O(3) quantum rotors on the Shastry–Sutherland lattice

Each site of the infinite Shastry–Sutherland lattice (a square lattice with orthogonal diagonals in every second square) has a unit vector n with 3 components, whose squared angular momentum L² has levels l(l + 1). A site has 4 square bonds and 1 diagonal bond.
H = ½ Σ L_i² − (3/2) Σ_square n_i·n_j − 3 Σ_diagonal n_i·n_j.
Bound the ground-state energy per site, e.

Bounds are rounded outwards (lower ones down, upper ones up). Gaps come from the printed bounds.

Write the coupling as −(9/2)n·γn, where the matrix γ has 1/6 on square bonds and 1/3 on diagonal bonds. Then −1 ≤ γ ≤ 1, and dropping L² gives e ≥ −9/2. Next give each bond the share |γ_ij| of its ends' kinetic energy. Its ground state is rotation invariant, and there it is |γ_ij| times the pendulum L² − 9 cos θ, with cos θ = n_i·n_j, which is tridiagonal on the zonal harmonics C_l, since cos θ C_l = ((l + 1)C_(l+1) + l C_(l−1))/(2l + 1). Its off-diagonal entries are negative, so putting any positive numbers in place of the C_l bounds it by the least ratio of a row's value to its C_l. Successive ratios C_l/C_(l−1) = 0.586, 0.36, 0.235, 0.163, 0.135, 1, 1, … give at least −5.281. The shares add up to ½ per site, so e ≥ −2.641.

Completing a square gives L_i² ≥ div F_i − F_i² for any tangent field F_i. For a matrix B = b(γ), let F_i be the part of (Bn)_i tangent to the sphere, and s = n_i·(Bn)_i. Then L_i² ≥ 2(B_ii − s) + s² − (Bn)_i², and s² − 2s ≥ −1. What is left of H is a quadratic form in unit vectors, which its extreme eigenvalue bounds, so
e ≥ tr b − 1/2 − ½ max(b² + 9γ),
with the trace taken per site and the maximum over −1 ≤ γ ≤ 1. Closed walks, with steps u = 1/6 and v = 1/3, give tr γ² = 4u² + v² = 2/9, tr γ³ = 6u²v = 1/18, tr γ⁴ = 36u⁴ + 16u²v² + v⁴ = 29/324, tr γ⁵ = 120u⁴v + 20u²v³ = 25/486 and tr γ⁶ = 400u⁶ + 360u⁴v² + 36u²v⁴ + v⁶ = 155/2916, while tr γ = 0.
b = 2.43 − 1.85γ has tr b = 2.43 and b² + 9γ = 5.9049 + 0.009γ + 3.4225γ² ≤ 9.337, so e ≥ −2.739.
b = 2.98 − 1.77γ − 0.96γ² has tr b ≈ 2.76667 and b² + 9γ = 8.8804 − 1.5492γ − 2.5887γ² + 3.3984γ³ + 0.9216γ⁴ ≤ 9.063, so e ≥ −2.265.
b = 3 − 1.56γ − 0.8γ² − 0.48γ³ has tr b ≈ 2.79556 and b² + 9γ = 9 − 0.36γ − 2.3664γ² − 0.384γ³ + 2.1376γ⁴ + 0.768γ⁵ + 0.2304γ⁶ ≤ 9.026, so e ≥ −2.218.
The spherical model's b = √(9 − 9γ) has tr b ≥ 2.8774 by Gauss quadrature, so e ≥ −2.123, which is the spin-wave energy less 1/2, but for rounding and the error of that quadrature.

From above, independent rotors with |ψ|² = exp(κ cos θ) have ⟨cos θ⟩ = m(κ) = coth κ − 1/κ and energy ¼κm − (9/2)m². At κ = 5.4, m = 0.81486 and e ≤ −1.887. If |ψ|² is the distribution of the directions of correlated Gaussian vectors, the bound is only −1.410.

The table collects the lower bounds, by the degree of b. Gaps to −1.887 are relative to the best trial state's |e|, 1.887.
method | e ≥ | gap | seconds
single bonds | −2.641 | 40% | –
degree 1 | −2.739 | 45% | 0.006
degree 2 | −2.265 | 20% | 0.01
degree 3 | −2.218 | 18% | 0.01
degree 5 | −2.147 | 14% | 0.02
degree 8 | −2.129 | 13% | 0.09
square root | −2.123 | 13% | 0.1
So −2.123 ≤ e ≤ −1.887. Second-order perturbation theory gives −(2 × 9/4 + 1/2 × 9)/6 ≈ −1.500, above a trial state. Spin waves give −9/2 + 2.878 ≈ −1.62, above a trial state.

With N components, the coupling scaled as N(N − 1), and the better lower bound's gap relative to the size of the upper bound:
N | factor | e ≥ (bonds) | e ≥ (square root) | e ≤ | state | gap
2 | 1/3 | −0.922 | −0.795 | −0.693 | product | 15%
5 | 10/3 | −8.51 | −6.50 | −5.84 | product | 11%
9 | 12 | −29.97 | −22.13 | −20.03 | product | 10%
16 | 40 | −98.76 | −71.64 | −66.79 | Gaussian | 7.3%
32 | 496/3 | −405.55 | −290.64 | −280.73 | Gaussian | 3.5%